The ground-state spin of Fe₈ as a triply bridged double cubane

All 8 sites are Fe³⁺ (s = 5/2). H = Σ J Sᵢ·Sⱼ over 15 bonds (model values, cm⁻¹):
J = 60 on 2–3, 2–4, 3–4, 5–6, 5–7, 6–7
J = 30 on 1–2, 1–3, 1–4, 5–8, 6–8, 7–8
J = 10 on 2–7, 3–6, 4–5
Without diagonalizing, which total spin from 0 to 20 has the least energy E(S)? M is the total Sᶻ.

Bounds are rounded outwards (lower ones down, upper ones up). Differences and the percentage come from the printed bounds.

Lieb–Mattis fails on the loop 1–2–3–1, with its 3 antiferromagnetic bonds. A best collinear state turns 2, 3, 5, 8 down and frustrates 1–4, 2–3, 5–8, 6–7, for an energy −3562.5 + 2×1125 = −1312.5 and |M| = 0.

S(A) sums the spins on the sites A, and a ⊗ b → c gives the sizes of two spins and of their sum. In a coupled state Sᵢ acts as gᵢS(A) (projection theorem), with g = 1 at first. Joining A to B adds the energy K times the product S(A)·S(B), where K = Σ J gᵢgⱼ over the bonds between them:
  Align S(1,4) to 5: g = 1/2, inner bonds 30×6.25 = 187.5.
  Align S(5,8) to 5: g = 1/2, inner bonds 30×6.25 = 187.5.
  S₆ with S₇, 5/2 ⊗ 5/2 → 4: product (20 − 8.75 − 8.75)/2 = 1.25, K = 60, energy 75; g scales by 1/2 and 1/2.
  S₂ with S₃, 5/2 ⊗ 5/2 → 4: product (20 − 8.75 − 8.75)/2 = 1.25, K = 60, energy 75; g scales by 1/2 and 1/2.
  S(5,8) with S(6,7), 5 ⊗ 4 → 1: product (2 − 30 − 20)/2 = −24, K = 2×60×(1/2)×(1/2) + 2×30×(1/2)×(1/2) = 45, energy −1080; g scales by (30 − 24)/2 = 3 and −2.
  S(1,4) with S(5,6,7,8), 5 ⊗ 1 → 4: product (20 − 30 − 2)/2 = −6, K = 10×(1/2)×(3/2) = 7.5, energy −45; g scales by (30 − 6)/20 = 6/5 and −1/5.
  S(1,4…8) with S(2,3), 4 ⊗ 4 → 0: product (0 − 20 − 20)/2 = −20, K = 2×30×(1/2)×(3/5) + 2×60×(1/2)×(3/5) + 2×10×(1/5)×(1/2) = 56, energy −1120.
So min E ≤ 2×187.5 + 2×75 − 1080 − 45 − 1120 = −1720, with S = 0. A matrix-product state certifies E(0) ≤ −1788. Any sector with a lower bound above that is out.

Split H − 100M into solvable pieces, whose minima add up to a lower bound. M′ is a piece's own M:
  10 S₂·S₇ − 10M′ is least at 5/2 ⊗ 5/2 → 0: 10×(−8.75) − 10×0 = −87.5; likewise S₃·S₆ and S₄·S₅
  15 S(2,3,4)² is least at spin 1/2: 15×0.75 = 11.25; likewise S(5,6,7)²
  15 S(1,2,3,4)² − 90M′ is least at spin 2: 15×6 − 90×2 = −90; likewise S(5,6,7,8)²
Bonds in several pieces get their full J: 2×30 = 60 on 2–3 (and bonds equivalent by symmetry). The pieces' fields total 90 on 1, 8; 90 + 10 = 100 on 2…7. The field missing on single spins costs at most 2×10×(5/2) = 50. Subtract the squares' s(s+1) terms, 1837.5. The sum is −3×87.5 + 2×11.25 − 2×90 − 50 − 1837.5 = −2307.5, so at M = S, E(S) ≥ −2307.5 + 100S. That reaches −1788 at S ≈ 5.20, and excludes S ≥ 6.

A moment bound minimizes ⟨H⟩ requiring only ⟨O†O⟩ ≥ 0 for spin polynomials O of a given degree (at degree 3, scalars and vectors on connected sites), and that S² acts as S(S+1) in the moments used. Optimality adds two facts about a sector's lowest state: ⟨[H, Sᵢ·Sⱼ×Sₖ]⟩ = 0, and ⟨[O, [H, O]]⟩ ≥ 0 for O = Σ c Sᵢ·Sⱼ. Certified bounds on E(S) (costs are for S = 0), with a dash where one wasn't run:
S | multiplets | degree 1 (6 moments, <0.1 s) ≥ | degree 2 (59, <0.1 s) ≥ | + optimality (59, <0.1 s) ≥ | + degree 3 (305, 0.9 s) ≥ | trial ≤
0 | 2666 | −1968.8 | −1819.4 | −1810.0 | −1794.0 | −1788.0
1 | 7700 | −1966.5 | −1816.9 | −1808.0 | −1791.4 | −1781.5
2 | 11,900 | −1961.9 | −1810.4 | −1801.1 | −1783.9 | –
3 | 14,875 | −1955.0 | −1797.5 | −1787.9 | −1770.5 | –
4 | 16,429 | −1930.9 | −1769.5 | – | – | –
5 | 16,576 | −1873.3 | −1706.5 | – | – | –
The spins not listed are already excluded.

Degree 1 removes none; degree 2 removes S = 4 and 5; optimality removes S = 3; degree 3 removes S = 2. E(0) is enclosed to 6 cm⁻¹ (0.34% of 1788). The bounds don't decide between S = 0 and 1. The trial energy for S = 1 is 6.5 cm⁻¹ above that for 0, and E(1) is enclosed to 9.9.

Uncertified, symmetrized ⟨Sᵢ·Sⱼ⟩ at S = 0 in the last relaxation (trial state in brackets), for one bond of each symmetry class: −1.48 (−1.49) on 1–2, −3.78 (−3.76) on 2–3, −5.58 (−5.59) on 2–7.